Handy–Bessis bounds for the potential −1/r − 5r + r⁴ (three dimensions, ℓ = 2)

A particle in three dimensions has H = ½p² + V(r), with V = −1/r − 5r + r⁴ and ħ = m = 1. Its angular momentum is ℓ = 2. Bound the lowest level of this sector, E₀.

Bounds, including derived ones, are rounded outwards (lower ones down, upper ones up). Widths come from the printed numbers.

The reduced radial function u obeys −0.5u″ + Uu = Eu, with U = 3r⁻² − r⁻¹ − 5r + r⁴, and vanishes at the origin like r³. The lowest state has no node, so μₜ = ∫rᵗ Gu dr, with G = r³, are the moments of a positive measure. For a test function Gh, (H − E)Gh = GR with
  R = −0.5h″ − 3r⁻¹h′ + (r⁴ − 5r − r⁻¹ − E)h.
At E = E₀, ∫GRu dr = 0. Taking h = rᵗ gives
  μₜ₊₄ − 5μₜ₊₁ − Eμₜ − μₜ₋₁ − 0.5t(t + 5)μₜ₋₂ = 0
With μ₀ = 1, in terms of E, μ₁, μ₋₁, μ₂ and μ₃,
  μ₄ = E + 5μ₁ + μ₋₁
  μ₅ = 1 + Eμ₁ + 3μ₋₁ + 5μ₂
  μ₆ = 7 + μ₁ + Eμ₂ + 5μ₃
  μ₇ = 5E + 37μ₁ + 5μ₋₁ + μ₂ + Eμ₃

Their Hankel matrix must be positive, also when weighted by r⁻¹. For instance,
  μ₂μ₄ − μ₃² = Eμ₂ + 5μ₁μ₂ + μ₂μ₋₁ − μ₃² ≥ 0
  μ₃μ₅ − μ₄² = −E² − 10Eμ₁ + μ₃ − 2Eμ₋₁ − 25μ₁² + Eμ₁μ₃ − 10μ₁μ₋₁ + 5μ₂μ₃ + 3μ₃μ₋₁ − μ₋₁² ≥ 0
Where that fails, some h has R > 0, which the integral above forbids at E₀. At E = −1.3,
  h = r² − 4.3r + 4.76
  h′ = 2r − 4.3
  h″ = 2
  R = r⁶ − 4.3r⁵ + 4.76r⁴ − 5r³ + 22.8r² − 30.39r + 3.488 + 8.14r⁻¹
R is positive for r > 0, with minimum 0.15 at r ≈ 1.18. As h > 0 too, the local energy E + R/h exceeds E, and E₀ > −1.3 (Barta).
At E = 1,
  h = r⁴ − 6r³ + 11r² − 3.6r − 4.75
  h′ = 4r³ − 18r² + 22r − 3.6
  h″ = 12r² − 36r + 22
  R = r⁸ − 6r⁷ + 11r⁶ − 8.6r⁵ + 24.25r⁴ − 50r³ − 5r² + 88.35r − 68.65 + 15.55r⁻¹
R is positive for r > 0, with minimum 0.014 at r ≈ 1.60. Here h changes sign at r ≈ 1.90. Kept only where h < 0, so that hR < 0, the test function is a trial state of energy below E, so E₀ < 1.
The table has the best bounds found as more moments are used, each with an exactly checked h. Diagonalization guides the search for E. The interval's width is relative to the first excitation energy in this sector, E₁ − E₀ ≈ 5.74.

moments up to | matrix size | E₀ | width | seconds
r⁴ | 3 | none | — | 0.02
r⁶ | 4 | ≥ −1.0 | — | 0.03
r⁸ | 5 | [−0.8, 0.9] | 0.30 | 0.03
r¹⁰ | 6 | [−0.17, 0.29] | 0.080 | 0.04
r¹² | 7 | [−0.07, 0.05] | 0.021 | 0.05
r¹⁴ | 8 | [−0.020, 0.006] | 0.0045 | 0.06
r¹⁶ | 9 | [−0.0082, −0.0031] | 8.9×10⁻⁴ | 0.08
r²⁰ | 11 | [−0.00612, −0.00591] | 3.7×10⁻⁵ | 0.1
r²⁴ | 13 | [−0.0060467, −0.006037] | 1.7×10⁻⁶ | 0.2
r²⁸ | 15 | [−0.00604453, −0.00604415] | 6.6×10⁻⁸ | 0.3

With moments up to r¹⁰: without the matrix weighted by r⁻¹, only E₀ ≥ −0.31 is found. Any positive factor may multiply both the measure and the test function, which changes the recursion. With moments up to r¹⁰, and factors scaled to the diagonalized state's size:

factor | E₀ | width
exp(−r) | [−0.11, 0.26] | 0.064
exp(−3r) | [−0.20, 0.17] | 0.064
exp(−7r) | [−0.40, 0.6] | 0.17
exp(−0.4r²) | [−0.07, 0.10] | 0.030
exp(−r²) | [−0.030, 0.025] | 0.0096
exp(−3r²) | [−18.2, 1.1] | 3.4

With the factor exp(−r²),
  R = −0.5h″ + (2r − 3r⁻¹)h′ + (r⁴ − 2r² − 5r + 7 − r⁻¹ − E)h
  μₜ₊₄ − 2μₜ₊₂ − 5μₜ₊₁ + [(2t + 7) − E]μₜ − μₜ₋₁ − 0.5t(t + 5)μₜ₋₂ = 0
At E = −0.16,
  h = r⁴ − 6r³ + 11r² − 7r + 4.1
  h′ = 4r³ − 18r² + 22r − 7
  h″ = 12r² − 36r + 22
  R = r⁸ − 6r⁷ + 9r⁶ + 27.26r⁴ − 120.96r³ + 137.56r² − 23.62r − 40.644 + 16.9r⁻¹
R is positive for r > 0, with minimum 0.035 at r ≈ 0.724. Also h > 0, so E₀ > −0.16.
At E = 0.04,
  h = r⁶ − 10r⁵ + 36r⁴ − 57r³ + 44r² − 20.7r − 4.7
  h′ = 6r⁵ − 50r⁴ + 144r³ − 171r² + 88r − 20.7
  h″ = 30r⁴ − 200r³ + 432r² − 342r + 88
  R = r¹⁰ − 10r⁹ + 34r⁸ − 42r⁷ + 40.96r⁶ − 257.3r⁵ + 707.86r⁴ − 703.32r³ + 4.14r² + 478.028r − 320.012 + 66.8r⁻¹
R is positive for r > 0, with minimum 0.027 at r ≈ 1.72. Here h changes sign at r ≈ 2.38, so E₀ < 0.04.

moments up to | E₀ with this factor | width | seconds
r⁴ | none | — | 0.01
r⁶ | [−1.0, 0.43] | 0.25 | 0.03
r⁸ | [−0.12, 0.17] | 0.051 | 0.04
r¹⁰ | [−0.030, 0.025] | 0.0096 | 0.04
r¹² | [−0.013, −0.0036] | 0.0016 | 0.06
r¹⁴ | [−0.00628, −0.0049] | 2.4×10⁻⁴ | 0.08
r¹⁶ | [−0.00623, −0.006017] | 3.7×10⁻⁵ | 0.09
r²⁰ | [−0.0060478, −0.0060431] | 8.2×10⁻⁷ | 0.1
r²⁴ | [−0.00604451, −0.00604440] | 1.9×10⁻⁸ | 0.2

E₀ is concave in the coefficient of r in V, with slope ⟨r⟩. The same method gives E₀ ≥ −0.7597618 at −5.6 and E₀ ≥ 0.7368171 at −4.4. The chords to E₀ ≤ −0.00604440 at −5 put ⟨r⟩ in [1.238, 1.257], and diagonalization gives 1.247.

Let E* be the lowest level for ℓ = 3. With test functions r⁴ exp(−r²) h,
  R = −0.5h″ + (2r − 4r⁻¹)h′ + (r⁴ − 2r² − 5r + 9 − r⁻¹ − E)h
  μₜ₊₄ − 2μₜ₊₂ − 5μₜ₊₁ + [(2t + 9) − E]μₜ − μₜ₋₁ − 0.5t(t + 7)μₜ₋₂ = 0
  μ₄ = −9 + E + 5μ₁ + μ₋₁ + 2μ₂
  μ₅ = 1 − 11μ₁ + Eμ₁ + 4μ₋₁ + 5μ₂ + 2μ₃
  μ₆ = −9 + 2E + 11μ₁ + 2μ₋₁ − 9μ₂ + Eμ₂ + 5μ₃
At E = 2.03,
  h = r⁴ − 5.7r³ + 10.5r² − 7.7r + 4.07
  h′ = 4r³ − 17.1r² + 21r − 7.7
  h″ = 12r² − 34.2r + 21
  R = r⁸ − 5.7r⁷ + 8.5r⁶ − 1.3r⁵ + 26.54r⁴ − 112.029r³ + 129.245r² − 14.419r − 58.4321 + 26.73r⁻¹
R is positive for r > 0, with minimum 0.0080 at r ≈ 1.48. Also h > 0, so E* > 2.03.
At E = 2.5,
  h = r² − 2.3r + 0.2
  h′ = 2r − 2.3
  h″ = 2
  R = r⁶ − 2.3r⁵ − 1.8r⁴ − 0.4r³ + 21.6r² − 21.55r − 5.4 + 9r⁻¹
R is positive for r > 0, with minimum 0.11 at r ≈ 1.07. Here h changes sign at r ≈ 0.0905 and 2.21, so E* < 2.5.
Moments up to r²⁴ put E* in [2.10689312, 2.10689322], and E* − E₀ in [2.11293752, 2.11293773].